Is there a gap in a four-state chain with the moves 02 ↔ 11 and 13 ↔ 22?

Each site of an infinite chain has the states |0⟩, |1⟩, |2⟩, |3⟩, and H = Σhᵢ, where hᵢ acts on 2 consecutive sites as P₁ + P₂ + P₃, with orthogonal projectors on
P₁: |02⟩ − 3|11⟩
P₂: |13⟩ + |22⟩
P₃: |23⟩
Bound Δ, the infimum of the positive spectrum over all finite defects and domain walls between zero-energy states.

All bounds are rounded outwards (lower ones down, upper ones up). The percentage width comes from the printed bounds.

The moves conserve the count N(1) + 2N(2) + 3N(3). Up to period 3, the repeating patterns on which no term acts are 0, 3, 01, 03, 12, 001, 003, 012, 031, 032 and 033.

Upper bounds. H maps a finite defect in such patterns only to other shapes and positions of it, and any positive level among these is at least Δ. A search of thousands of defects for low levels gave these examples:
- …000 2121…, …000 11 1212…, …000 102 2121… and …000 1013 1212… form a closed class, which stays in place. On it 10H = [[1,−3,0,0], [−3,18,−3,0], [0,−3,6,5], [0,0,5,5]]. Here there is 1 zero mode, and the next level is (10 − √86)/10 ≤ 0.07264.
- …000 202 000…, …000 211 000…, …000 1102 000…, …000 1111 000… and …000 1021 000… form a closed class, which stays in place. On it 10H = [[2,−3,−3,0,0], [−3,10,0,−3,0], [−3,0,10,−3,0], [0,−3,−3,27,−3], [0,0,0,−3,1]]. Here there is 1 zero mode, and the next level is at most 0.07024, a root of 500x³ − 2000x² + 1690x − 109.
- …000 1313 000… belongs to a closed class of 9 shapes, which stays in place. Here the lowest level is at most 0.01006.

On 3 sites, h₁+h₂ splits the strings on which it acts into connected classes:
002 011 (and 6 more with this spectrum): [[1,−3], [−3,9]]/10, eigenvalues 0, 1
013 022 112: [[5,5,0], [5,6,−3], [0,−3,9]]/10, characteristic polynomial x(20x² − 40x + 19), eigenvalues 0, (10 − √5)/10, (10 + √5)/10
021 102 111: [[1,0,−3], [0,1,−3], [−3,−3,18]]/10, eigenvalues 0, 1/10, 19/10
023 113 122: [[11,−3,0], [−3,14,5], [0,5,5]]/10, characteristic polynomial (x − 1)(20x² − 40x + 9), eigenvalues (10 − √55)/10, 1, (10 + √55)/10
123 (and 5 more with this spectrum): 1
132 213 222: [[1,0,1], [0,1,1], [1,1,2]]/2, eigenvalues 0, 1/2, 3/2
133 223: [[1,1], [1,3]]/2, characteristic polynomial 2x² − 4x + 1, eigenvalues (2 − √2)/2, (2 + √2)/2

Lower bounds. Let εₘ be the least nonzero level of m consecutive terms with open ends. Terms more than 1 apart commute, so their products are ≥ 0, and ‖h‖ ≤ 1. Squaring the block and adding its translates, as Knabe did, then gives Δ ≥ (mεₘ − 1)/(m − 1), which no length below makes positive. More flexibly, a semidefinite program makes Σᵢⱼhᵢhⱼ/(m − |i − j|) − γΣhᵢ/m + Y⊗1 − 1⊗Y ≥ 0 on the block, where Y acts on the excited states of m − 1 terms, within each class of strings that they connect. Over all translates Y cancels and only distant products are missing, so H² ≥ γH and Δ ≥ γ.
m | largest matrix | εₘ ≥ | in the class of | unknowns in Y | γ | seconds
2 | 3 | 1/10 | 021 | 3 | fails (≈ −0.80) | 0.03
3 | 6 | 0.0169 | 0132 | 31 | fails (≈ −0.11) | 0.08
4 | 9 | 0.0100 | 01313 | 216 | fails (≈ −0.0084) | 0.3
5 | 15 | 0.0100 | 001313 | 1294 | 0.00962 | 7

What mattered at m = 5. Each version of that inequality is limited by a worst block state (uncertified), whose products at distance 0, 1, … add up to about the best γ, in units of its energy. With Y = 0 it has 9, 24, 33, 28, 6% of its energy on successive terms (averaged over degenerate states), whereas Y forces equal shares.
version | % of its energy in the leading parts of h | products by distance | γ
Y = 0 | P₁: 83, P₂: 11, P₃: 6 | 1.000, −1.318, 0.126, ≈0, ≈0 | none
no products beyond distance 1 | P₁: 100 | 1.000, −1.303 | none
full | P₁: 80, P₂: 15, P₃: 5 | 1.0000, −1.1190, 0.1207, 0.0079, ≈0 | 0.00962

So 0.00962 ≤ Δ ≤ 0.01006, a width of 4.4% of the upper bound.